Is there a bond in the 5fπu state of Li₂⁵⁺?

An electron in ℝ³ has H = −½Δ − 3/r_A − 3/r_B in atomic units, with A and B fixed R apart. In ξ = (r_A+r_B)/R and η = (r_B−r_A)/R, the level that becomes 5f in the united atom, 5fπu, has axial angular momentum m = 1, one node in ξ and 2 nodes in η. With its energy E(R), does W = E + 9/R have a well, or dip under its limit at infinite R?

Bounds are rounded outwards (lower ones down, upper ones up), with distances after "good to" rounded up. The percentage and the limit on t come from the printed numbers, and are rounded down.

At large R, 5fπu becomes the symmetric pair of n = 4 parabolic states with n₁ = 1, n₂ = 1, at −9/32. There W ≈ −9/32 + 6/R + 40/R³ (uncertified), which repels at long range through the charges 3 and 2 of the fragments.

With E = −2p²/R², 2r_Ar_B(H−E) is the sum of X = −∂(ξ²−1)∂ + 1/(ξ²−1) + p²(ξ²−1) − 6Rξ on ξ > 1 and Y = −∂(1−η²)∂ + 1/(1−η²) + p²(1−η²) on |η| < 1. X's second eigenvalue α and Y's third β grow with p and cancel at the level, so 5fπu lies above a trial energy exactly when α + β > 0 there. On Laguerre and Legendre series, X and Y are diagonal plus a sum of squares. Dropping the squares beyond a cut gives exact floors under α and β, and zeroing the coefficients beyond it gives ceilings. At R = 120, cuts at N Laguerre and L Legendre terms of the right parity give:
N | L | W ≥ | W ≤ | above −9/32?
3 | 9 | −0.2857 | −0.2094 | undecided
3 | 10 | −0.2719 | −0.2212 | yes
3 | 11 | −0.2483 | −0.2275 | yes
3 | 12 | −0.2358 | −0.2301 | yes
3 | 13 | −0.2323 | −0.2309 | yes
3 | 14 | −0.2315 | −0.2311 | yes

By the virial theorem the product RE falls as R grows, with slope −⟨−½Δ⟩. So a floor under E at R keeps W ≥ −9/32 inwards as far as (RE + 9)/(−9/32). From R = 120:
E(120) ≥ −0.307, so RW ≥ 120×(−0.307) + 9 = −27.84, good to 99.
E(99) ≥ −0.312, so RW ≥ 99×(−0.312) + 9 = −21.888, good to 78.
E(78) ≥ −0.32, so RW ≥ 78×(−0.32) + 9 = −15.96, good to 57.
E(57) ≥ −0.334, so RW ≥ 57×(−0.334) + 9 = −10.038, good to 36.
E(36) ≥ −0.365, so RW ≥ 36×(−0.365) + 9 = −4.14, good to 15.
E(15) ≥ −0.484, so RW ≥ 15×(−0.484) + 9 = 1.74, which isn't negative.
These 6 steps (40 ms) prove W ≥ −9/32 for all R ≤ 120. They exclude neither a well above −9/32 nor one beyond 120. The 6/R alone would allow steps of 6/(9/32) ≈ 21.3; the first is 21, and the shortest but the last 21.

At R = 120, E ≤ −0.30622 lies at least 0.0249 under −9/32, which is at least 33.2% of the repulsion 9/120. Multiplying both charges by t and dividing R by t multiplies E by t² and the repulsion by t³, so 5fπu would dip under its limit for t < 0.332.